The order of the low levels of BeHeH⁵⁺ (isosceles triangle with apex angle 120°, R = 2 bohr)

Two electrons move in the continuum around fixed nuclei: Be and He are each a distance R from H, at an angle of 120°, where R = 2. In atomic units Ĥ = h₁ + h₂ + 1/r₁₂, with h = −∇²/2 − 4/r_Be − 1/r_H − 2/r_He. Energies omit the nuclear repulsion, 2/2 + 4/2 + 8/3.464 ≈ 5.309. The point group is Cs, with Be at (1.25, 0, 0), H at (−0.59, −0.79, 0) and He at (−2.20, 0.40, 0). Levels are numbered 1¹A′, 2¹A′, … in each sector. How much of their order can be proved?

Bounds are rounded outwards (lower ones down, upper ones up). Gaps come from the printed numbers.

The states of h below −1.34 are counted by the eigenvalues above 1 of its Birman–Schwinger kernel. Expanding that in 1950 Sturmians, with a bound on the rest, shows that eigenvalue number 22 is at most 0.98, so there are only 21: 15×a′ + 6×a″. Gaussian orbitals |i⟩ approximate those, and 7×a′ + 2×a″ more allow for correlation. Bounds on their residuals prove h ≥ Σ eᵢ|i⟩⟨i| − 1.34(1 − P), where P projects on all 30. These are the main ones used below, with their radius about the centre of charge, their mean inverse distance from each kind of centre (which shows where they sit) and their e:

orbital | √⟨r²⟩ | ⟨1/r_Be⟩ | ⟨1/r_H⟩ | ⟨1/r_He⟩ | e
1a′ | 1.31 | 4.00 | 0.50 | 0.29 | −9.090
2a′ | 1.92 | 0.45 | 0.77 | 1.39 | −3.789
3a′ | 1.72 | 0.70 | 0.81 | 1.01 | −3.482
4a′ | 1.68 | 0.99 | 0.50 | 0.32 | −3.063
1a″ | 1.7 | 1.00 | 0.50 | 0.30 | −3.049
5a′ | 2.3 | 1.04 | 0.37 | 0.24 | −2.845
6a′ | 1.8 | 0.69 | 1.02 | 0.54 | −2.527

Without repulsion a configuration has its bare energy, the sum of its e. A state with an electron outside P is only known to lie above −9.090 − 1.34 = −10.430, a ceiling on every bound from these orbitals. Bazley's projection restores part of the repulsion: by Cauchy–Schwarz, 1/r₁₂ is at least the operator that is (Q r₁₂ Q)⁻¹ on a set Q of configurations and 0 elsewhere, so that replacement lowers every level. Here Q holds all 900 products, and the true Ĥ in the same space gives upper bounds (23 s). Each gap is relative to the level's distance below the one-electron ion at −9.079.

level | leading configuration (uncertified) | its bare energy | lower | upper | gap
1¹A′ | (1a′)² 98% | −9.090 − 9.090 = −18.180 | −16.054 | −15.799 | 3.8%
1³A′ | 1a′ 2a′ 89% | −9.090 − 3.789 = −12.879 | −12.522 | −12.505 | 0.50%
2¹A′ | 1a′ 2a′ 88% | −9.090 − 3.789 = −12.879 | −12.520 | −12.502 | 0.53%
2³A′ | 1a′ 3a′ 85% | −9.090 − 3.482 = −12.572 | −11.955 | −11.935 | 0.70%
3¹A′ | 1a′ 3a′ 80% | −9.090 − 3.482 = −12.572 | −11.913 | −11.880 | 1.2%
3³A′ | 1a′ 4a′ 88% | −9.090 − 3.063 = −12.153 | −11.359 | −11.329 | 1.3%
1³A″ | 1a′ 1a″ 91% | −9.090 − 3.049 = −12.139 | −11.333 | −11.300 | 1.5%
4¹A′ | 1a′ 4a′ 83% | −9.090 − 3.063 = −12.153 | −11.313 | −11.266 | 2.1%
1¹A″ | 1a′ 1a″ 84% | −9.090 − 3.049 = −12.139 | −11.287 | −11.237 | 2.3%
4³A′ | 1a′ 5a′ 85% | −9.090 − 2.845 = −11.935 | −11.175 | −11.143 | 1.6%
5¹A′ | 1a′ 5a′ 79% | −9.090 − 2.845 = −11.935 | −11.096 | −11.028 | 3.5%
5³A′ | 1a′ 6a′ 74% | −9.090 − 2.527 = −11.617 | −11.023 | −10.988 | 1.8%

The same calculation puts every other level at −10.979 or above, so exactly 6·1 + 6·3 = 24 states lie lower, counting each level's spin and spatial degeneracy. The proved order is 1¹A′ < {1³A′, 2¹A′} < 2³A′ < 3¹A′ < {3³A′, 1³A″, 4¹A′, 1¹A″} < 4³A′ < 5¹A′ < 5³A′, with chains of overlapping enclosures in braces. Within braces, 3³A′ lies below 4¹A′ and 1¹A″; 1³A″ lies below 1¹A″.

Separate Temple–Lehmann bounds with correlated Gaussians narrow 1¹A′ to [−15.8149232, −15.8149058], 1³A′ to [−12.505951, −12.505603], 2¹A′ to [−12.50379, −12.50320], 3¹A′ to [−11.8855, −11.8839] and 1³A″ to [−11.30651, −11.30531]. That sharpens the order to 1¹A′ < 1³A′ < 2¹A′ < 2³A′ < 3¹A′ < 3³A′ < {4¹A′, 1³A″, 1¹A″} < 4³A′ < 5¹A′ < 5³A′. Within braces, 1³A″ lies below 1¹A″.

Where one configuration makes up at least half of both a triplet and a singlet of the same symmetry, the best of these enclosures test Hund's rule. The means are those of the pure configuration in each spin:

configuration | levels | ⟨r₁₂⟩ | ⟨1/r₁₂⟩ | singlet − triplet | lower level
1a′ 2a′ | 1³A′, 2¹A′ | 2.81, 2.80 | 0.429, 0.454 | [0.001813, 0.002751] | triplet
1a′ 3a′ | 2³A′, 3¹A′ | 2.21, 2.19 | 0.619, 0.703 | [0.0495, 0.0711] | triplet
1a′ 4a′ | 3³A′, 4¹A′ | 1.36, 1.30 | 0.895, 1.03 | [0.016, 0.093] | triplet
1a′ 1a″ | 1³A″, 1¹A″ | 1.34, 1.27 | 0.905, 1.04 | [0.01831, 0.06951] | triplet
1a′ 5a′ | 4³A′, 5¹A′ | 1.43, 1.38 | 0.840, 1.01 | [0.047, 0.147] | triplet